Forces and potentials from energy bounds for ¹Σg⁺, ³Σu⁺ and ¹Σu⁺ in O₂¹⁴⁺ at R = 0.6 bohr

Two electrons move in the continuum around fixed nuclei: O(1) and O(2) are a distance R apart, where R = 0.6. In atomic units Ĥ = h₁ + h₂ + 1/r₁₂, with h = −∇²/2 − 8/r_O(1) − 8/r_O(2). Energies omit the nuclear repulsion, 64/0.6 ≈ 106.667. The point group is D∞h, of whose rotations about the z axis only multiples of 45° are used to sort the states. In each of the sectors ¹Σg⁺ (totally symmetric), ³Σu⁺ (transforming like z) and ¹Σu⁺, the levels are E₀ ≤ E₁ ≤ …, with each multiplet counted once. What does an enclosure of E₀ prove about the exact state?

Bounds are rounded outwards (lower ones and ρ down, upper ones up), and the factor 2λ + 2c − s is rounded up. Relative widths come from the printed numbers.

Certified lower bounds on the levels of h include −47.124 (1σg), −43.605 (1σu), −19.397 (2σg) and −15.225 (2σu). Their sums bound the levels of Ĥ, as the repulsion is positive. Bazley's projection, 1/r₁₂ ≥ (Q r₁₂ Q)⁻¹ with Q spanned by the pairs of 19 orbitals, restores part of it:

sector | some low configurations without repulsion | Bazley's E₀ ≥ | Bazley's E₁ ≥
¹Σg⁺ | (1σg)² −94.248, (1σu)² −87.210, 1σg 2σg −66.521 | −91.423 | −83.894
³Σu⁺ | 1σg 1σu −90.729, 1σu 2σg −63.002, 1σg 2σu −62.349 | −89.001 | −61.098
¹Σu⁺ | 1σg 1σu −90.729, 1σu 2σg −63.002, 1σg 2σu −62.349 | −86.374 | −60.980

A normalized ψ of K correlated Gaussians has λ = ⟨Ĥ⟩ and r = (Ĥ − λ)ψ. Even with half its kinetic energy, h is certified to stay above −85. So with T the electrons' kinetic energy and any s > 0, Ĥ + c ≥ (T + s)/2 for c = 170 + s/2. Given ρ ≤ E₁ and μ ≥ ⟨r|(Ĥ + c)⁻¹|r⟩, the weighted Temple inequality bounds λ − E₀ by ε = μ(ρ + c)/(ρ − λ). Where Bazley's bound on E₀ is closer, ε is the distance to that. The part χ of ψ orthogonal to the exact state lies above ρ and has ⟨χ|Ĥ − E₀|χ⟩ ≤ ε, so ‖χ‖² ≤ b = ε/(ρ − λ) and ⟨χ|T|χ⟩ ≤ τ = 2ε + (2λ + 2c − s)b. By hydrogen's inequality ⟨χ|1/r|χ⟩ ≤ ‖χ‖‖∇χ‖, its 1/r₁₂ is at most √(bτ), and its Σ1/r over both electrons twice that. For an operator A ≥ 0, √⟨A⟩ obeys the triangle inequality, so the exact mean lies between the two values (√⟨ψ|A|ψ⟩ ± √⟨χ|A|χ⟩)², once the larger is divided by 1 − b. Each step is rounded outwards, with μ covering the rounding of λ, and each ± has one more unit in its last digit for the rounding of the root before it.

¹Σg⁺ has ρ = −83.9, s = 50 and c = 195. Some smaller bases give:

K | λ | μ | ε | b | τ | √(T in ψ) ± √τ | exact T
16 | −91.249 | 0.0479 | 0.174 | 0.0237 | 4.09 | 7.48 ± 2.04 | [29, 93]
32 | −91.2668 | 0.00452 | 0.0682 | 0.00926 | 1.60 | 7.48 ± 1.28 | [38, 78]
64 | −91.26863 | 0.000224 | 0.00338 | 0.000459 | 0.0791 | 7.480 ± 0.283 | [51.7, 60.3]

At K = 128 (15 s), λ = −91.268711 and μ = 1.51×10⁻⁵. Rounding up, ε = 0.000228, b = 0.000228/7.368711 = 3.10×10⁻⁵, τ = 2·0.000228 + 157.47·3.10×10⁻⁵ = 0.00534 and √(bτ) = 0.000407.

A | mean in ψ | its root ± √(bound in χ) | exact mean | relative width
T | 55.95421 | 7.4803 ± 0.0732 | [54.8, 57.1] | 4.1%
1/r₁₂ | 2.63830 | 1.6243 ± 0.0203 | [2.57, 2.71] | 5.3%
Σ1/r_O(1) | 9.36633 | 3.0604 ± 0.0287 | [9.19, 9.55] | 3.8%

³Σu⁺ has ρ = −61.1, s = 50 and c = 195. Some smaller bases give:

K | λ | μ | ε | b | τ | √(T in ψ) ± √τ | exact T
16 | −88.9748 | 0.0150 | 0.0262 | 0.000940 | 0.205 | 8.100 ± 0.454 | [58, 74]
32 | −88.98052 | 0.00110 | 0.00529 | 0.000190 | 0.0414 | 8.100 ± 0.205 | [62.3, 69.0]
64 | −88.980926 | 6.53×10⁻⁵ | 0.000314 | 1.13×10⁻⁵ | 0.00246 | 8.0999 ± 0.0497 | [64.8, 66.5]

At K = 128 (15 s), λ = −88.9809476 and μ = 7.16×10⁻⁶. Rounding up, ε = 0.0000344, b = 0.0000344/27.8809476 = 1.24×10⁻⁶, τ = 2·0.0000344 + 162.04·1.24×10⁻⁶ = 0.000270 and √(bτ) = 1.83×10⁻⁵.

A | mean in ψ | its root ± √(bound in χ) | exact mean | relative width
T | 65.60888 | 8.0999 ± 0.0166 | [65.33, 65.88] | 0.84%
1/r₁₂ | 1.732913 | 1.31640 ± 0.00429 | [1.721, 1.745] | 1.4%
Σ1/r_O(1) | 9.770171 | 3.12573 ± 0.00606 | [9.732, 9.809] | 0.79%

¹Σu⁺ has ρ = −60.98, s = 50 and c = 195. Some smaller bases give:

K | λ | μ | ε | b | τ | √(T in ψ) ± √τ | exact T
16 | −85.831 | 0.0215 | 0.116 | 0.00467 | 1.02 | 7.82 ± 1.02 | [46, 79]
32 | −85.8409 | 0.00195 | 0.0106 | 0.000427 | 0.0931 | 7.822 ± 0.307 | [56.4, 66.2]
64 | −85.841709 | 0.000118 | 0.000637 | 2.57×10⁻⁵ | 0.00560 | 7.8221 ± 0.0750 | [60.0, 62.4]

At K = 128 (12 s), λ = −85.8417485 and μ = 1.36×10⁻⁵. Rounding up, ε = 0.0000734, b = 0.0000734/24.8617485 = 2.96×10⁻⁶, τ = 2·0.0000734 + 168.32·2.96×10⁻⁶ = 0.000646 and √(bτ) = 4.38×10⁻⁵.

A | mean in ψ | its root ± √(bound in χ) | exact mean | relative width
T | 61.18544 | 7.8221 ± 0.0256 | [60.78, 61.59] | 1.3%
1/r₁₂ | 4.732098 | 2.17534 ± 0.00663 | [4.703, 4.762] | 1.2%
Σ1/r_O(1) | 9.484955 | 3.07977 ± 0.00937 | [9.42, 9.55] | 1.4%

The total energy E is E₀ ∈ [λ − ε, λ] plus the centres' own [106.6666, 106.6667]. The virial theorem gives the force on a uniform stretch, −R dE/dR = E + ⟨T⟩:

state | E | E + ⟨T⟩ | dE/dR | the frame tends to
¹Σg⁺ | [15.3976, 15.3980] | [70.1976, 72.4980] | [−120.9, −116.9] | expand
³Σu⁺ | [17.6856, 17.6858] | [83.0156, 83.5658] | [−139.28, −138.35] | expand
¹Σu⁺ | [20.8247, 20.8250] | [81.6047, 82.4150] | [−137.4, −136.0] | expand

The exact means are ordered (with overlapping ones in braces) as follows.
T: ¹Σg⁺ < ¹Σu⁺ < ³Σu⁺
1/r₁₂: ³Σu⁺ < ¹Σg⁺ < ¹Σu⁺
Σ1/r_O(1): {¹Σg⁺, ¹Σu⁺} < ³Σu⁺